The saturation field of a spin-(½, 1, 1) Heisenberg strip with three sites and nine squares per cell

Each cell n ∈ ℤ has spins aₙ, bₙ and cₙ of lengths ½, 1 and 1 (ħ = 1), and

H = H₀ − h Sᶻ_total, with H₀ = Σₙ [aₙ·bₙ + aₙ·cₙ + bₙ·bₙ₊₁ + bₙ·cₙ₊₁ + cₙ·bₙ₊₁ + cₙ·cₙ₊₁].

Bracket h_sat, the least h at which the polarized state is a ground state.

Upper bounds are rounded up.

The polarized state has ⟨H₀⟩ = 2 × 1/2 + 4 × 1 = 5 per cell. A magnon (one spin lowered by a step) of momentum k costs an eigenvalue of h + T, where the Hermitian matrix T has

T_aa = −2, T_bb = −4.5 + 2 cos k, T_cc = −4.5 + 2 cos k, T_ab = 0.5√2, T_ac = 0.5√2, T_bc = 2 cos k.

With u = cos k, det(h + T) = (h − 4.5)(h² + 4uh − 6.5h − 8u + 8). This is h(h − 2.5)(h − 4.5) at k = 0 and (h − 4.5)(h² − 10.5h + 16) at k = π. Over all k, the largest root in h occurs at k = π. Below it a magnon lowers the energy, so h_sat ≥ h₁ = (21 + √185)/4 ≈ 8.650368.

For each spin let ν = s − Sᶻ and β = S⁺/√(2s). Then, summing the quadratic form over sites, H = const + β†(h + T)β + V, with

V = Σₙ [ν(aₙ)ν(bₙ) + ν(aₙ)ν(cₙ) + ν(bₙ)ν(bₙ₊₁) + ν(bₙ)ν(cₙ₊₁) + ν(cₙ)ν(bₙ₊₁) + ν(cₙ)ν(cₙ₊₁) + (h − 4.5) ν(bₙ)(ν(bₙ) − 1)/2 + (h − 4.5) ν(cₙ)(ν(cₙ) − 1)/2].

Every part is nonnegative at h₁, so h_sat = h₁ exactly.

For comparison, H is the sum of the translates of

K = a₂·b₂ + a₂·c₂ + b₁·b₂ + b₁·c₂ + c₁·b₂ + c₁·c₂ − h[aᶻ₂ + (1/2) (bᶻ₁ + bᶻ₂ + cᶻ₁ + cᶻ₂)],

whose polarized state lies below all its states with 1, 2, 3 and 4 magnons beyond h ≈ 8.702, 7.719, 6.750 and 5.820 respectively (no larger number needs more than the highest of these), so h_sat ≤ 8.702. Adding to K the best terms that cancel between translates gives 8.65037.

With coupling g on cₙ·cₙ₊₁, the cluster a₁…a₃ confirms each h₁ as h_sat to 0.00001:

g | h₁ | reached at
−1 | 7.1145 | k = π
0.25 | 7.6596 | k = π
0.5 | 7.8970 | k = π
1.5 | 9.8568 | k = π
2 | 11.4193 | k = π
3 | 15.0278 | k = π